A Landau-level droplet of five spin-polarized fermions at L = 37 with dipolar repulsion: bounds from smaller clusters

Five spin-polarized fermions in the plane are restricted to one Landau level, with orbitals of angular momentum 0, 1, 2, … and total angular momentum L = 37, which leaves 480 states. A pair of relative angular momentum m (odd) has the energy V_m = 2(2m − 3)!!/(2m)!!, which is 1/r³ in the lowest level, scaled. Bound the least interaction energy E.

Bounds are rounded outwards (lower ones down, upper ones up), the certificate's constant down, and the first term of each S(x) up. Gaps come from the printed numbers.

The energy is Σ V_m n_m, where n_m ≥ 0 is the mean number of pairs with that m, so conditions on the n_m bound it from below. The m of the 10 pairs sum to 5/2 times the part of L that isn't in the centre of mass, so Σ m n_m ≤ 5·37/2 = 92.5, a mean m ≤ 37/4. The optimum, on the convex hull of V_m, is n₉ = 8.75 and n₁₁ = 1.25, with V₉ = 715/32768 and V₁₁ ≈ 0.01602, so E ≥ 8.75·(715/32768) + 1.25·0.01602 → 0.21.

The guiding-centre structure factor at wave number √x is a mean square. Averaged over directions, that says S(x) = 2.5 exp(x/2) + Σ n_m L_m(x) ≥ 0, with Laguerre's L_m. With the first term rounded up, that optimum has S(0.4) ≈ 3.06 + 8.75·(−0.492) + 1.25·(−0.445) ≈ −1.8. Imposing it at 19 points up to x = 5 gives 0.32, at n₅ ≈ 2.58, n₇ ≈ 5.11 and n₁₉ ≈ 2.31 (rounded afterwards). The rounded certificate is V_m ≥ 0.1038 − 0.0052 m + 0.077 L_m(0.4) for m = 1, 3, …, 37, so E ≥ 10·0.1038 − 0.0052·92.5 − 0.077·3.06 ≥ 0.32.

Clusters give another bound. Let e_k(M) be the least energy of k particles with angular momentum M. Any k of the five have the same energy per pair as the whole, and a mean internal M ≤ 37(k − 1)/4, so the lower convex hull of e_k over all M ≤ 37 bounds that energy. Only M near the mean are listed, but the hull also takes in the others, bounded by diagonalization or by the hull for k − 1.
k = 3, mean M ≤ 37/2: for M = 14 to 23, e₃ ≥ 0.1508, 0.1009, 0.1009, 0.1009, 0.0739, 0.0739, 0.0739, 0.0571, 0.0571, 0.0571. The hull rests on M = 18 and 21, so E ≥ (10/3)·[(5/6)·0.0739 + (1/6)·0.0571] ≥ 0.23.
k = 4, mean M ≤ 111/4: for M = 23 to 32, e₄ ≥ 0.2854, 0.2782, 0.2782, 0.2098, 0.2098, 0.2064, 0.2064, 0.1618, 0.1618, 0.1592. The hull rests on M = 26 and 30, so E ≥ (10/6)·[(9/16)·0.2098 + (7/16)·0.1618] ≥ 0.31.

From above, the best single configuration, in the orbitals 0, 7, 9, 10, 11, has n₁, n₃, …, n₁₅ ≈ 0.73, 1.88, 2.32, 1.20, 0.52, 0.44, 0.49, 0.61 and, from all its unrounded n_m, E ≤ 1.18. Diagonalization gives 0.001, 1.50, 2.60, 1.57, 0.91, 0.60, 0.50, 0.54 and E ≤ 0.44.
bound | largest matrix | E ≥ | gap/0.44 | time
pairs | 1 | 0.21 | 52% | –
pairs and S(x) | 1 | 0.32 | 27% | 10 ms
k = 3 | 44 | 0.23 | 48% | 20 ms
k = 4 | 321 | 0.31 | 30% | 0.1 s

For L = 34 to 39, the best of these methods, rerun at each L, put E in [0.36, 0.50], [0.34, 0.46], [0.33, 0.46], [0.32, 0.44], [0.30, 0.42], [0.29, 0.42].